Onsager's bound for Sn¹²⁺

In atomic units and in the continuum, 38 electrons around a fixed charge 50 have H = Σ (pᵢ²/2 − 50/rᵢ) + Σ 1/rᵢⱼ, with 703 pairs. Bound the lowest energy E.

Final and intermediate bounds are rounded outwards (lower ones down, upper ones up), with their coefficients rounded in the safe direction. Gaps and percentages come from the printed numbers.

1. Bare shells. The repulsion is positive and can be dropped. The levels −1250/n², with 2n² places each, fill as 2, 8, 18, 10, so E ≥ −1250·(2 + 8/4 + 18/9 + 10/16) = −33125/4 ≥ −8282.

2. Screened shells. Let v = δ/(e^(δr) − 1). Lowering the centrifugal 1/r² to v² + δv makes −50v solvable (Eckart), with levels −(50/n − nδ/2)²/2 for all ℓ < n. Once n²δ ≥ 100 a level counts as 0, which is higher. Their filled sum is at least
S = −(50 − δ/2)² − 4(25 − δ)² − 9(50/3 − 3δ/2)² = −7500 + 700δ − 49δ²/2, if δ ≥ 25/4, which unbinds n = 4 and leaves 10 of the 38 at zero energy.
A cloud with potential Q(1/r − v) turns p²/2 − 50/r into Q/50 of the screened operator plus 1 − Q/50 of the bare one, and each is filled separately.

3. One kernel for everything. The kernel w = 1/r − v has a positive Fourier transform (Mathieu's inequality), and w(0) = δ/2. So the w-energy of 38 unit charges and a central −Q, self-energies included, isn't negative: Σ 1/rᵢⱼ ≥ QΣ w(rᵢ) − (38 + Q²)δ/4. Here and below, the rows show the best Q from a scan of integers, and a few others.
Q = 19: E ≥ (19/50)S − (31/50)·8282 − (38/4 + 361/4)δ ≥ −7985 + 166.2δ − 9.31δ², at least −7244 for δ = 8.9.
Q = 25: E ≥ (1/2)S − (1/2)·8282 − (38/4 + 625/4)δ ≥ −7891 + 184.2δ − 12.25δ², at least −7199 for δ = 7.5.
Q = 38: E ≥ (19/25)S − (6/25)·8282 − (38/4 + 1444/4)δ ≥ −7688 + 161.5δ − 18.62δ², at least −7410 for δ = 6.3.

4. Onsager's inequality. The kernel (1 − e^(−μr))/r < 1/r is positive definite, and completing its square about a potential u(r)/r with u(0) = 0 gives Σ 1/rᵢⱼ ≥ Σ u(rᵢ)/rᵢ − ½∫(u′² + u″²/μ²)dr − 19μ. For u = Q(1 − rv) the integral term is Q²(δ + δ³/(5μ²))(15 − π²)/36, and (15 − π²)/36 < 1/7. The best μ/δ is near (2Q²/665)^(1/3).
Q = 19, μ = δ: E ≥ (19/50)S − (31/50)·8282 − (361/7 + 361/(35·1²) + 38·1/2)δ ≥ −7985 + 185.1δ − 9.31δ², at least −7065 for δ = 9.9.
Q = 28, μ = 1.3δ: E ≥ (14/25)S − (11/25)·8282 − (784/7 + 784/(35·1.3²) + 38·1.3/2)δ ≥ −7845 + 242.0δ − 13.72δ², at least −6778 for δ = 8.8.
Q = 38, μ = 1.6δ: E ≥ (19/25)S − (6/25)·8282 − (1444/7 + 1444/(35·1.6²) + 38·1.6/2)δ ≥ −7688 + 279.1δ − 18.62δ², at least −6643 for δ = 7.5.
Q = 43, μ = 1.8δ: E ≥ (43/50)S − (7/50)·8282 − (1849/7 + 1849/(35·1.8²) + 38·1.8/2)δ ≥ −7610 + 287.3δ − 21.07δ², at least −6631 for δ = 6.8.

5. A trial state. For this bound, take the filling 1s² 2p⁶ 2s² 3d¹⁰ 3s² 3p⁶ 4f¹⁰, which needn't be the atom's own. Average over determinants and drop exchange. By Newton's theorem each pair repels by at most ⟨1/r⟩ of its later member, so each subshell sees a point charge Z* and can be hydrogenic. Within a nodeless one there is a further factor 1 − C(4n, 2n)/16ⁿ, at most 5/8 for 1s, 0.73 for 2p, 0.78 for 3d and 0.81 for 4f. Some combination of hydrogenic 2p and 3p is orthogonal to the 2p already chosen, and serves as 3p with energy at most −Z*²/18; likewise for 2s and 3s.
1s²: Z* = 50 − 5/16 = 49.6875, energy −2·49.6875²/2 ≤ −2468
2p⁶: Z* = 50 − 2 − 2.5·0.73 = 46.175, energy −6·46.175²/8 ≤ −1599
2s²: Z* = 50 − 8 − 0.5 = 41.5, energy −2·41.5²/8 ≤ −430
3d¹⁰: Z* = 50 − 10 − 4.5·0.78 = 36.49, energy −10·36.49²/18 ≤ −739
3s²: Z* = 50 − 20 − 0.5 = 29.5, energy −2·29.5²/18 ≤ −96
3p⁶: Z* = 50 − 22 − 2.5 = 25.5, energy −6·25.5²/18 ≤ −216
4f¹⁰: Z* = 50 − 28 − 4.5·0.81 = 18.355, energy −10·18.355²/32 ≤ −105
The sum gives E ≤ −5653.

Result: −6631 ≤ E ≤ −5653. Relative to the trial state's total binding, 5653, the gaps are 46.5% (no repulsion), 27.3% (Onsager, one kernel) and 17.3% (Onsager). Screening with Q = 43 closes 62.8% of the first gap.

Uncertified slack: at Q = 43 and δ = 6.8 the true one-particle levels are 1s² −1108.8, 2s² −186.1, 2p⁶ −182.9, 3s² −36.8, 3p⁶ −34.2, 3d¹⁰ −28.4, 4s² −6.7, 4p⁶ −5.5, 4d² −3.3. They sum to about −4303, against (43/50)S − (7/50)·8282 ≈ −4490, so step 2 loses 187. A numerical mean field with exchange gives −5975, which is 322 below the trial bound. That leaves 469 of the gap 978 to Onsager's step and that estimate's own error.

Second case. Onsager's bound for Nd²²⁺. 38 electrons around a fixed charge 60 have H = Σ (pᵢ²/2 − 60/rᵢ) + Σ 1/rᵢⱼ, with 703 pairs.

1. Bare shells. The levels −1800/n², with 2n² places each, fill as 2, 8, 18, 10, so E ≥ −1800·(2 + 8/4 + 18/9 + 10/16) = −11925.

2. Screened shells. Their filled sum is at least
S = −(60 − δ/2)² − 4(30 − δ)² − 9(20 − 3δ/2)² = −10800 + 840δ − 49δ²/2, if δ ≥ 15/2, which unbinds n = 4 and leaves 10 of the 38 at zero energy.

3. Onsager's inequality. The kernel (1 − e^(−μr))/r < 1/r is positive definite, and completing its square about a potential u(r)/r with u(0) = 0 gives Σ 1/rᵢⱼ ≥ Σ u(rᵢ)/rᵢ − ½∫(u′² + u″²/μ²)dr − 19μ. The best μ/δ is near (2Q²/665)^(1/3).
Q = 19, μ = δ: E ≥ (19/60)S − (41/60)·11925 − (361/7 + 361/(35·1²) + 38·1/2)δ ≥ −11569 + 185.1δ − 7.759δ², at least −10466 for δ = 12.
Q = 28, μ = 1.3δ: E ≥ (7/15)S − (8/15)·11925 − (784/7 + 784/(35·1.3²) + 38·1.3/2)δ ≥ −11400 + 242.0δ − 11.44δ², at least −10123 for δ = 11.
Q = 38, μ = 1.6δ: E ≥ (19/30)S − (11/30)·11925 − (1444/7 + 1444/(35·1.6²) + 38·1.6/2)δ ≥ −11213 + 279.1δ − 15.52δ², at least −9959 for δ = 9.
Q = 43, μ = 1.8δ: E ≥ (43/60)S − (17/60)·11925 − (1849/7 + 1849/(35·1.8²) + 38·1.8/2)δ ≥ −11119 + 287.3δ − 17.56δ², at least −9944 for δ = 8.2.

4. A trial state.
1s²: Z* = 60 − 5/16 = 59.6875, energy −2·59.6875²/2 ≤ −3562
2p⁶: Z* = 60 − 2 − 2.5·0.73 = 56.175, energy −6·56.175²/8 ≤ −2366
2s²: Z* = 60 − 8 − 0.5 = 51.5, energy −2·51.5²/8 ≤ −663
3d¹⁰: Z* = 60 − 10 − 4.5·0.78 = 46.49, energy −10·46.49²/18 ≤ −1200
3s²: Z* = 60 − 20 − 0.5 = 39.5, energy −2·39.5²/18 ≤ −173
3p⁶: Z* = 60 − 22 − 2.5 = 35.5, energy −6·35.5²/18 ≤ −420
4f¹⁰: Z* = 60 − 28 − 4.5·0.81 = 28.355, energy −10·28.355²/32 ≤ −251
The sum gives E ≤ −8635.

Result: −9944 ≤ E ≤ −8635. Relative to the trial state's total binding, 8635, the gaps are 38.1% (no repulsion) and 15.2% (Onsager). Screening with Q = 43 closes 60.2% of the first gap.

Uncertified slack: at Q = 43 and δ = 8.2 the true one-particle levels are 1s² −1629.7, 2s² −297.7, 2p⁶ −293.8, 3s² −76.6, 3p⁶ −73.3, 3d¹⁰ −66.3, 4s² −23.9, 4p⁶ −22.0, 4d² −18.2. They sum to about −7090, against (43/60)S − (17/60)·11925 ≈ −7363, so step 2 loses 273. A numerical mean field with exchange gives −9078, which is 443 below the trial bound. That leaves 593 of the gap 1309 to Onsager's step and that estimate's own error.